A Coulomb centre in an anisotropic trap

(a) A particle in three dimensions has H = p₁² + p₂² + (4/9)p₃² − 1/r + x²/16 + z²/4, with ħ = 1 and momenta p₁, p₂, p₃ along x, y, z. Enclose its lowest energy E₀.
(b) As in (a), with H = p₁² + p₂² + (4/9)p₃² − 1/r + x²/16 + 4y² + z²/4.

Bounds are rounded outwards (lower ones down, upper ones up). Gaps and percentages come from the rounded numbers as printed.

(a) Split the coefficient of pᵢ² as sᵢ² + tᵢ². Expanding Σ‖(sᵢ∂ᵢ + κxᵢ/r)ψ‖² ≥ 0 gives Σsᵢ²pᵢ² ≥ (κ/r)Σsᵢ(1 − xᵢ²/r²) − κ², and the last sum is at least that of the two smallest sᵢ, so κ can be set to cancel the Coulomb term. The rest of each kinetic term goes to the trap, as t²p² + w²x² ≥ tw.

All of the kinetic energy: s = (1, 1, 2/3) needs κ = 1/(2/3 + 1) = 3/5, so E₀ ≥ −9/25 = −0.36.

One share for all axes: s = (12/13, 12/13, 8/13) leaves t = (5/13, 5/13, 10/39), and needs κ = 1/(8/13 + 12/13) = 13/20, so E₀ ≥ −169/400 + 5/52 + 5/39 = −3091/15600 > −0.199.

A share for each axis: s = (12/13, 1, 8/15) leaves t = (5/13, 0, 2/5), and needs κ = 1/(8/15 + 12/13) = 195/284, so E₀ ≥ −38025/80656 + 5/52 + 1/5 > −0.176.

A radial state sees the averages over the axes, (22/27)(−∇² + V) with V = 45r²/352 − 27/(22r); call the bracket's lowest level ε. Take ψ = (1 + 3r/2)φ with φ = e^(−3r/2), so that ψ′/φ = −9r/4. Averaging over the normalized φ², ⟨rⁿ⁺¹⟩/⟨rⁿ⟩ = (n + 3)/3, so ⟨1/r⟩ = 3/2, ⟨r⟩ = 1, ⟨r²⟩ = 4/3, ⟨r³⟩ = 20/9 and ⟨r⁴⟩ = 40/9. Then
  norm = ⟨9r²/4 + 3r + 1⟩ = 3 + 3 + 1 = 7
  kinetic = ⟨81r²/16⟩ = 27/4
  potential = ⟨405r⁴/1408 + 135r³/352 + 45r²/352 − 243r/88 − 81/22 − 27/(22r)⟩ = 225/176 + 75/88 + 15/88 − 243/88 − 81/22 − 81/44 = −1053/176
and ε ≤ (27/4 − 1053/176)/7 = 135/1232 < 0.110. Hence, from the unrounded value, E₀ ≤ (22/27)ε ≤ 5/56 < 0.090.

So −0.176 ≤ E₀ ≤ 0.090, a gap of 42% of the kinetic energy (0.636). Numerically (uncertified) E₀ ≈ −0.0433. On the same scale the lower bounds −0.360, −0.199 and −0.176 miss it by 50%, 24% and 21%, and the upper by 21%.

(b) All of the kinetic energy: s = (1, 1, 2/3) needs κ = 1/(2/3 + 1) = 3/5, so E₀ ≥ −9/25 = −0.36.

One share for all axes: s = (3/5, 3/5, 2/5) leaves t = (4/5, 4/5, 8/15), and needs κ = 1/(2/5 + 3/5) = 1, so E₀ ≥ −1 + 1/5 + 8/5 + 4/15 = 16/15 > 1.06.

A share for each axis: s = (3/5, 3/5, 8/13) leaves t = (4/5, 4/5, 10/39), and needs κ = 1/(3/5 + 3/5) = 5/6, so E₀ ≥ −25/36 + 1/5 + 8/5 + 5/39 = 2887/2340 > 1.23.

A radial state sees the averages over the axes, (22/27)(−∇² + V) with V = 621r²/352 − 27/(22r); call the bracket's lowest level ε. The state ψ = e^(−a²r²/2) has ⟨rⁿ⁺²⟩/⟨rⁿ⟩ = (n + 3)/(2a²) and ⟨r⟩ = 2/(√π·a), and kinetic energy 3a²/2. So ⟨−∇² + V⟩ = 3a²/2 + 1863/(704a²) − 27a/(11√π), which has a minimum near a = 1.29, and a = 5/4 gives ε ≤ 75/32 + 1863/1100 − 135/(44√π) < 2.31. Hence, from the unrounded value, E₀ ≤ (22/27)ε ≤ 11843/3600 − 5/(2√π) < 1.88.

So 1.23 ≤ E₀ ≤ 1.88, a gap of 38% of the kinetic energy (1.72). Numerically (uncertified) E₀ ≈ 1.496. On the same scale the lower bounds −0.36, 1.06 and 1.23 miss it by 108%, 25% and 15%, and the upper by 22%.